Ground-state phase diagram of the hard-core lattice gas on the honeycomb lattice

The infinite honeycomb lattice consists of the integer points (x, y) with x − y not divisible by 3, with metric R² = x² + xy + y². Each site has an occupation n = 0 or 1, and H = Σ V nᵢnⱼ − Σ μ nᵢ, counting each pair once, with couplings labelled by symmetry class. No two particles may form a pair of class 1, 2, 3 or 4.

class | R² | example | pairs per site
1 | 1 | (1,0) to (0,1) | 3/2
2 | 3 | (2,0) to (0,1) | 3
3 | 4 | (−1,0) to (1,0) | 3/2
4 | 7 | (−2,0) to (0,1) | 3
5 | 9 | (−2,0) to (1,0) | 3
7 | 13 | (4,0) to (0,1) | 3

Bound the ground-state energy per site, E₀, for all real V₅, V₇ and μ.

With spatial averages θ = ⟨n⟩ and P = ⟨nᵢnⱼ⟩, the energy per site is E = −μθ + 3V₅P₅ + 3V₇P₇. An inequality that holds in every state of a small cluster can be averaged over all the cluster's symmetry images. That makes it a linear constraint on these moments in any configuration, periodic or not. Below, a, b, c, … are the values on a cluster's sites, in order, and brackets give the classes of their pairs.

On the 4-site cluster a (1,−1), b (1,0), c (4,0), d (0,1) [ab, ad, bd excluded; bc in class 5; ac, cd in 7], the integer N = a+b−c+d has ⟨N⟩ = 2θ and ⟨N²⟩ = 4θ − 2P₅ − 4P₇, so N(N−1) ≥ 0 gives L₁ = θ − P₅ − 2P₇ ≥ 0.
On the 10-site cluster a (0,−1), b (1,−1), c (−1,0), d (1,0), e (2,0), f (−1,1), g (0,1), k (2,1), l (−2,2), m (0,2), add these lines, whose means follow the arrows:
  k − (a + b + c + d + e + f + g + l + m) → −8θ
  am + bl + ce − fk → 2P₅
  −(ck + kl) → −2P₇
  el − ak → 0, in a further class 6, with R² = 12
Over 19 allowed states the least sum is −1, so L₂ = 1 − 8θ + 2P₅ − 2P₇ ≥ 0.
On a (2,−2), b (0,−1), c (1,−1), d (3,−1), e (−1,0), f (1,0), g (2,0), k (−1,1), l (0,1), m (2,1), o (0,2), p (1,2), add:
  e + p − (a + b + c + d + f + g + k + l + m + o) → −8θ
  ak + am + bd + bo + do + km − (cp + eg) → 4P₅
  −(ap + bp + de + em) → −4P₇
  ao + bm + dk − 3ep → 0, in class 6
Over 31 allowed states the least sum is −1, so L₃ = 1 − 8θ + 4P₅ − 4P₇ ≥ 0.
On a (1,−1), b (3,−1), c (1,0), d (2,0), e (4,0), f (−1,1), g (0,1), k (2,1), l (3,1), m (0,2), o (1,2), p (−1,3), r (1,3), s (0,4), add:
  3(e + s) − (a + b + c + d + f + g + k + l + m + o + p + r) → −6θ
  ao + bm + cr + dp + fk + gl → 6P₅
  −3(ae + cs + eg + fs) → −12P₇
  al + ap + bf + br + fr + lp − 3(ds + em) → 0, in class 6
  ar + bp + fl − 3es → 0, in a further class 8, with R² = 16
Over 59 allowed states the least sum is −1, so L₄ = 1 − 6θ + 6P₅ − 12P₇ ≥ 0.

These, with the obvious P₅ ≥ 0 and P₇ ≥ 0, enclose a polytope with 6 vertices. As E is linear, its least value at a vertex bounds E₀ from below.

vertex | k with Lₖ = 0 | θ | P₅ | P₇ | E
I | 1 | 0 | 0 | 0 | 0
II | 1, 2 | 1/6 | 1/6 | 0 | (3V₅ − μ)/6
III | 2, 3 | 1/8 | 0 | 0 | −μ/8
IV | 1, 2, 3, 4 | 1/8 | 1/24 | 1/24 | (V₅ + V₇ − μ)/8
V | 1, 4 | 1/12 | 0 | 1/24 | (3V₇ − 2μ)/24
VI | 3, 4 | 1/9 | 0 | 1/36 | (3V₇ − 4μ)/36

Periodic structures realize these:
I: the empty lattice.
II: particles only at (0,1), with periods (3,0), (0,3) (6-site √3×√3 cell).
III: particles only at (1,0), with periods (2,2), (−2,4) (8-site 2×2 cell).
IV: particles only where 7x − y ≡ 1, 5 mod 24 (16-site cell).
V: particles only where 2x + 7y ≡ 1, 14 mod 36 (24-site cell).

No structure was found for VI, so the bounds do not meet everywhere. At μ = 2, V₅ = 1, V₇ = −1, for example, VI and V give −11/36 ≤ E₀ ≤ −7/24, a gap of 3.0% of the range of the realized vertices' energies, −7/24 to 1/6. A structure found away from the vertices narrows this gap. A realized vertex is a ground state wherever no adjacent vertex (in brackets) is lower:
I: 3V₅ ≥ μ (II), μ ≤ 0 (III), 3V₇ ≥ 2μ (V).
II: μ ≥ 3V₅ (I), μ ≥ 12V₅ (III), 3V₇ + μ ≥ 9V₅ (IV).
III: μ ≥ 0 (I), 12V₅ ≥ μ (II), V₅ + V₇ ≥ 0 (IV), 6V₇ + μ ≥ 0 (VI).
IV: 9V₅ ≥ 3V₇ + μ (II), V₅ + V₇ ≤ 0 (III), μ ≥ 3V₅ (V), μ ≥ 9V₅ + 3V₇ (VI).
V: 2μ ≥ 3V₇ (I), 3V₅ ≥ μ (IV), 3V₇ + 2μ ≤ 0 (VI).

The last table starts from the box in which each moment has its own range, and admits the Lₖ by cluster size. It counts the region's vertices and those that a structure realizes. The searches whose results were kept took 0.2 s, with candidate clusters and inequalities already listed.

inequalities | vertices | realized | relative volume
none | 8 | 1 | 5410
up to 4 sites | 4 | 1 | 451
up to 10 sites | 4 | 3 | 1.04
up to 12 sites | 5 | 4 | 1.02
up to 14 sites | 6 | 5 | 1.00